A one-dimensional complex A₂B₂C with contact forces

The real line holds two bosons A of mass 1 and charge −1, two bosons B of mass 2 and charge −1 and one particle C of mass 1 and charge 4. H = Σpᵢ²/2mᵢ + Σgᵢⱼδ(xᵢ − xⱼ) over ten pairs (ħ = 1), with the charges' products g(AA) = 1, g(AB) = 1, g(AC) = −4, g(BB) = 1 and g(BC) = −4. Is A₂B₂C stable, and where is the bottom E of its spectrum?

Decimal bounds are rounded outwards (lower ones down, upper ones up). Percentages come from the printed bounds.

A pair of reduced mass μ has the cusp exp(−κ|x|), with κ = −μg: κ(AA) = −1 × 1/2 = −1/2, κ(AB) = −1 × 2/3 = −2/3, κ(AC) = 4 × 1/2 = 2, κ(BB) = −1 × 1 = −1 and κ(BC) = 4 × 2/3 = 8/3. So AC is bound at −½ × 2 × 4 = −4 and BC is bound at −½ × 8/3 × 4 = −16/3.

Hall–Post: the internal kinetic energy is the sum of the pairs' relative ones with weights (mᵢ + mⱼ)/7, and each weight divides that pair's energy. Dropping the AA, AB and BB repulsion leaves E ≥ −2 × 4/(2/7) − 2 × (16/3)/(3/7) = −476/9 ≥ −52.8889.

Barta: E is at least the least Hψ/ψ of any positive ψ. The product ψ of the ten cusps cancels every δ, and decays in each gap at the rate a = Σκ of the pairs spanning it. With vᵢ = −∂ᵢ ln ψ/mᵢ, the 16 orderings up to reflection have
ordering | a | v | Hψ/ψ = −Σ½mv² | probability, rounded to sum to 1
AABBC | 1/6, 4/3, 13/3, 28/3 | −1/6, −7/6, −3/2, −5/2, 28/3 | −211/4 | 0.0036
AABCB | 1/6, 4/3, 13/3, 1/3 | −1/6, −7/6, −3/2, 4, 1/6 | −395/36 | 0.1019
AACBB | 1/6, 4/3, 8/3, 1/3 | −1/6, −7/6, −4/3, 7/6, 1/6 | −107/36 | 0.1657
ABABC | 1/6, 11/6, 13/3, 28/3 | −1/6, −5/6, −5/2, −5/2, 28/3 | −1931/36 | 0.0027
ABACB | 1/6, 11/6, 13/3, 1/3 | −1/6, −5/6, −5/2, 4, 1/6 | −427/36 | 0.0741
ABBAC | 1/6, 11/6, 11/2, 28/3 | −1/6, −5/6, −11/6, −23/6, 28/3 | −1979/36 | 0.0021
ABBCA | 1/6, 11/6, 11/2, 1/6 | −1/6, −5/6, −11/6, 16/3, 1/6 | −659/36 | 0.1168
ABCAB | 1/6, 11/6, 11/6, 1/3 | −1/6, −5/6, 0, 3/2, 1/6 | −67/36 | 0.1753
ABCBA | 1/6, 11/6, 11/6, 1/6 | −1/6, −5/6, 0, 5/6, 1/6 | −17/12 | 0.1753
ACABB | 1/6, 11/2, 8/3, 1/3 | −1/6, −16/3, 17/6, 7/6, 1/6 | −707/36 | 0.0402
ACBAB | 1/6, 11/2, 11/6, 1/3 | −1/6, −16/3, 11/6, 3/2, 1/6 | −75/4 | 0.0584
BAABC | 1/3, 11/6, 13/3, 28/3 | −1/6, −3/2, −5/2, −5/2, 28/3 | −649/12 | 0.0013
BAACB | 1/3, 11/6, 13/3, 1/3 | −1/6, −3/2, −5/2, 4, 1/6 | −443/36 | 0.0371
BABAC | 1/3, 11/6, 11/2, 28/3 | −1/6, −3/2, −11/6, −23/6, 28/3 | −665/12 | 0.0010
BACAB | 1/3, 11/6, 11/6, 1/3 | −1/6, −3/2, 0, 3/2, 1/6 | −83/36 | 0.0438
BBAAC | 1/3, 8/3, 11/2, 28/3 | −1/6, −7/6, −17/6, −23/6, 28/3 | −2027/36 | 0.0007
The least value, in BBAAC, proves E ≥ −2027/36 ≥ −56.3056. The probabilities go as 1/Πa, halved for ABCBA and BACAB with no separate mirror image, and averaging with their unrounded values gives E ≤ −8.2632.

The v need not be a gradient. Squaring ∂ᵢ + mᵢvᵢ proves E ≥ −max Σ½mv² whenever the separation speeds of two neighbours, before and after their exchange, add up to at least −2g: −2 for AA, −2 for AB, 8 for AC, −2 for BB and 8 for BC. The optimum rounds to this, with v reversed and negated in mirror images.
ordering | v | Σ½mv²
AABBC | 0, −0.31, −0.73, −1.73, 5.23 | 17.2503
AABCB | −1.12, −2.12, −2.15, 1.81, 2.85 | 17.25745
AACBB | −2.37, −3.37, −1.68, 2.36, 1.36 | 17.3173
ABABC | 0, −0.18, −1.76, −1.52, 5.17 | 17.25605
ABACB | −0.89, −1.42, −3.39, 1.51, 2.82 | 17.25095
ABBAC | 0, 0, −0.87, −3.11, 4.83 | 17.2574
ABBCA | −0.57, −1.07, −2.07, 3.39, 3.45 | 17.28955
ABCAB | −2.05, −2.53, 0.22, 3.32, 1.79 | 17.24165
ABCBA | −2.07, −2.54, 0, 2.54, 2.07 | 17.1881
ACABB | −3.36, −2.99, 3.32, 1.25, 0.25 | 17.25105
ACBAB | −3.42, −3.34, 1.91, 1.98, 0.48 | 17.2647
BAABC | 0, −0.66, −1.66, −1.44, 5.21 | 17.24125
BAACB | −0.78, −2.25, −3.25, 1.45, 2.8 | 17.31215
BABAC | 0, −0.35, −0.78, −3, 4.92 | 17.27285
BACAB | −1.78, −3.3, 0, 3.3, 1.78 | 17.2268
BBAAC | 0, −0.18, −1.75, −2.75, 4.88 | 17.2521
In ABBCA, for instance, AB has −0.5 − 1.5 = −2 with BABCA, BB has 2 × (−1) = −2, BC has 5.46 + 2.54 = 8 with ABCBA and CA has 0.06 + 7.94 = 8 with ABBAC. Hence E ≥ −17.3173.

For an upper bound, let the rate in a gap depend freely on the two groups that it separates: a = 1.5 for A–AB₂C, 2.6 for B–A₂BC, 6.9 for C–A₂B₂, 3.3 for A₂–B₂C, 4.2 for AB–ABC, 6 for AC–AB₂, 4.9 for B₂–A₂C and 5.6 for BC–A₂B.
ordering | probability, rounded to sum to 1 | v | Σ½mv² | contacts Σga
AABBC | 0.0389 | −1.5, −1.8, −1.15, −0.65, 6.9 | 28.30 | 1.5 + 3.3 + 5.6 − 27.6 = −17.2
AABCB | 0.1032 | −1.5, −1.8, −1.15, 3, 1.3 | 10.26 | 1.5 + 3.3 − 22.4 − 10.4 = −28
AACBB | 0.1180 | −1.5, −1.8, −1.6, 1.15, 1.3 | 7.038 | 1.5 − 13.2 − 19.6 + 2.6 = −28.7
ABABC | 0.0306 | −1.5, −1.35, −1.4, −0.65, 6.9 | 28.16 | 1.5 + 4.2 + 5.6 − 27.6 = −16.3
ABACB | 0.0811 | −1.5, −1.35, −1.4, 3, 1.3 | 10.12 | 1.5 + 4.2 − 22.4 − 10.4 = −27.1
ABBAC | 0.0285 | −1.5, −1.35, −0.9, −0.9, 6.9 | 27.97 | 1.5 + 4.2 + 6 − 27.6 = −15.9
ABBCA | 0.1312 | −1.5, −1.35, −0.9, 4.5, 1.5 | 15.01 | 1.5 + 4.2 − 24 − 6 = −24.3
ABCAB | 0.1081 | −1.5, −1.35, 0, 1.6, 1.3 | 5.918 | 1.5 − 16.8 − 16.8 + 2.6 = −29.5
ABCBA | 0.0937 | −1.5, −1.35, 0, 1.35, 1.5 | 5.895 | 1.5 − 16.8 − 16.8 + 1.5 = −30.6
ACABB | 0.0649 | −1.5, −4.5, 1.1, 1.15, 1.3 | 14.87 | −6 − 24 + 4.9 + 2.6 = −22.5
ACBAB | 0.0757 | −1.5, −4.5, 0.9, 1.6, 1.3 | 15.03 | −6 − 24 + 4.2 + 2.6 = −23.2
BAABC | 0.0176 | −1.3, −1.6, −1.4, −0.65, 6.9 | 28.18 | 2.6 + 4.2 + 5.6 − 27.6 = −15.2
BAACB | 0.0468 | −1.3, −1.6, −1.4, 3, 1.3 | 10.14 | 2.6 + 4.2 − 22.4 − 10.4 = −26
BABAC | 0.0164 | −1.3, −1.6, −0.9, −0.9, 6.9 | 27.99 | 2.6 + 4.2 + 6 − 27.6 = −14.8
BACAB | 0.0312 | −1.3, −1.6, 0, 1.6, 1.3 | 5.940 | 2.6 − 16.8 − 16.8 + 2.6 = −28.4
BBAAC | 0.0141 | −1.3, −1.15, −1.1, −0.9, 6.9 | 27.83 | 2.6 + 4.9 + 6 − 27.6 = −14.1
The unrounded entries give E ≤ −12.6266, and sums of 3, 8 and 24 such functions, with identical particles told apart and then symmetrized, give −13.1028, −13.4990 and −13.6956 (3.0 s).

Against E ≤ −13.6956, relative gaps are 286% for Hall–Post, 311% for Barta and 26% for the unrounded v, whose bound is −17.2610 (40 ms). Dropping the AA repulsion lowers that to −17.921. Dropping the AB repulsion lowers that to −20.769. Dropping the BB repulsion lowers that to −18.250.

The same bound on the fragments gives thresholds of at least −14.4872 for A + AB₂C, at least −12.5936 for B + A₂BC, at least −11.0896 for A₂ + B₂C, at least −9.2567 for AB + ABC, at least −7.6951 for B₂ + A₂C, −16/3 for BC + A₂B, −4 for AC + AB₂ and 0 for C + A₂B₂. The upper bound is not below the value for A + AB₂C, so stability is left open.